Moment hierarchy for a compass–Γ-type model on the trillium lattice, K = (1, 1, 1), Γ = 0.5

Spins 1/2 with Pauli matrices σ = (X, Y, Z) sit on the infinite trillium lattice (a chiral cubic net with three triangles at each site). Its 3D cell has four sites (A1 to A4), and A3(1,0,0) is A3 shifted by (1,0,0) cells. Each cell's twelve bonds form three symmetry classes:
class 1, K₁ = 1: x-bonds A1–A3(1,0,0), A1–A4, A2–A3, A2–A4(−1,1,0) (making chains)
class 2, K₂ = 1: y-bonds A1–A3, A1–A4(0,0,−1), A2–A3(0,0,1), A2–A4(0,1,0) (making chains)
class 3, K₃ = 1: x-bonds A1–A2, A1–A2(0,−1,0), A3–A4(−1,0,−1), A3–A4(−1,1,−1) (making chains)
H = Σ K σᵞᵢσᵞⱼ + Γ Σ (σᵅᵢσᵝⱼ + σᵝᵢσᵅⱼ) counts each bond once, with Γ = 0.5. Here γ is the bond's own axis, and α and β are the other two. Bound the ground-state energy per site, e.

Bounds and proved ranges are rounded outwards (lower ends down, upper ends up). Gaps and percentages come from the printed numbers.

Let k₁, k₂, k₃ be the means of ⟨σᵞσᵞ⟩ over each class and g₁, g₂, g₃ those of ⟨σᵅσᵝ + σᵝσᵅ⟩ over each class. Then e = k₁ + k₂ + k₃ + 0.5 g₁ + 0.5 g₂ + 0.5 g₃. One bond is diagonal in Bell states, with levels −1, −1, 0, 2. Term by term, e ≥ −3 × 1 = −3.0000.

Any state bounds e from above. These repeat a unit along the given cell vectors, perhaps with commuting or disjoint gates on top, so that interval arithmetic can evaluate them on the infinite lattice.
optimized unit | repeated by | e ≤
eight unentangled spins | (1,0,1) (1,0,−1) (0,1,0) | −2.1374
eight spins with 24 commuting gates exp(−iθSᶻSᶻ), one a bond, in local axes | (1,0,1) (1,0,−1) (0,1,0) | −2.1723
one 16-site cluster | (1,1,−1) (1,0,1) (1,−1,−1) | −2.1576
one 16-site cluster joined by four 4-site gates | (1,1,−1) (1,0,1) (1,−1,−1) | −2.1694

The matrix ⟨P†Q⟩ over any list of operators is positive semidefinite in every state. A ground state averaged over symmetries keeps its energy, so entries can be equated under translations and 4 point operations, and many vanish or coincide by spin symmetries and time reversal. Optimizing over the remaining entries, or moments, is a semidefinite program, whose dual certificate is verified in interval arithmetic. The list is centred on A1, with 1 included, and reach is the sum of an operator's sites' distances from the centre, in bonds. For example, with A1, A4, A3, A2 as sites 0 to 3, the matrix's real part includes
P \ Q | X₀ | X₁ | X₃ | iZ₀Z₁ | iZ₀Z₃
X₀ | 1 | k₁ | k₃ | ⟨Y₀Z₁⟩ | ⟨Y₀Z₃⟩
X₁ | k₁ | 1 | ⟨X₁X₃⟩ | ⟨Z₀Y₁⟩ | 0
X₃ | k₃ | ⟨X₁X₃⟩ | 1 | 0 | ⟨Z₀Y₃⟩
iZ₀Z₁ | ⟨Y₀Z₁⟩ | ⟨Z₀Y₁⟩ | 0 | 1 | ⟨Z₁Z₃⟩
iZ₀Z₃ | ⟨Y₀Z₃⟩ | 0 | ⟨Z₀Y₃⟩ | ⟨Z₁Z₃⟩ | 1

rung | operators added (how many) | moments | e ≥ | relative gap to −2.1723 | seconds
1 | X, Y, Z to reach 1 (21); H's own bond strings to reach 1 (18) | 135 | −2.2448 | 3.3% | <0.1
2 | X, Y, Z to reach 2 (93); H's own bond strings to reach 2 (27) | 873 | −2.2234 | 2.4% | 0.6
3 | other Pauli strings on bonds to reach 1 (36) | 1089 | −2.1882 | 0.73% | 1
4 | X, Y, Z to reach 3 (237); other Pauli strings on bonds to reach 2 (54) | 3438 | −2.1835 | 0.52% | 25

Starting from rung 3's −2.1882, each group of operators is either dropped or extended by one shell, and the extensions' gains were used to choose rung 4:
operators | e ≥ if dropped | next reach (how many) | moments | e ≥ if extended
X, Y, Z | −2.2208 | 3 (237) | 2574 | −2.1837
H's own bond strings | −2.1909 | not run | – | –
other Pauli strings on bonds | −2.2234 | 2 (54) | 1953 | −2.1874
Dropping other Pauli strings on bonds costs most, 0.0352 or 221% of that rung's gap. Of the extensions that were run, that of X, Y, Z gains most, 0.0045 or 28% of that rung's gap.

Rung 4 raises the −3.0000 found by hand to −2.1835, with a separate certificate that isn't printed. So −2.1835 ≤ e ≤ −2.1723, which is 0.0349 to 0.0461 below the unentangled state's −2.1374. Diagonalizing 16 sites with periods (1,0,1) (1,0,−1) (0,2,0) gives an uncertified −2.1738. Minimizing and maximizing a mean under rung 3 and e ≤ −2.1723 bounds it too.
symmetry-averaged mean | rung 4, uncertified | best trial state | proved range
k₁ | −0.910 | −0.918 | −0.954 to −0.841
k₂ | −0.119 | −0.087 | −0.220 to −0.051
k₃ | −0.910 | −0.918 | not run
g₁ | −0.041 | −0.037 | not run
g₂ | −0.405 | −0.425 | not run
g₃ | −0.043 | −0.037 | −0.103 to 0.002

At other values of Γ, rung 3 and a state with commuting gates, its repeating unit and angles chosen afresh for each row, give these bounds, beside some of the rung's uncertified means:
Γ | e ≥ | e ≤ | relative gap | g₁ | g₂ | g₃
−0.1 | −2.0833 | −2.0658 | 0.85% | 0.003 | 0.07 | 0.004
0.1 | −2.0833 | −2.0658 | 0.85% | −0.003 | −0.07 | −0.004
0.3 | −2.1159 | −2.0984 | 0.83% | −0.01 | −0.22 | −0.02
0.7 | −2.3156 | −2.3052 | 0.45% | −0.11 | −0.59 | −0.11
0.9 | −2.5181 | −2.5145 | 0.14% | −0.22 | −0.78 | −0.22
1.3 | −3.1760 | −3.1523 | 0.75% | −0.52 | −0.95 | −0.52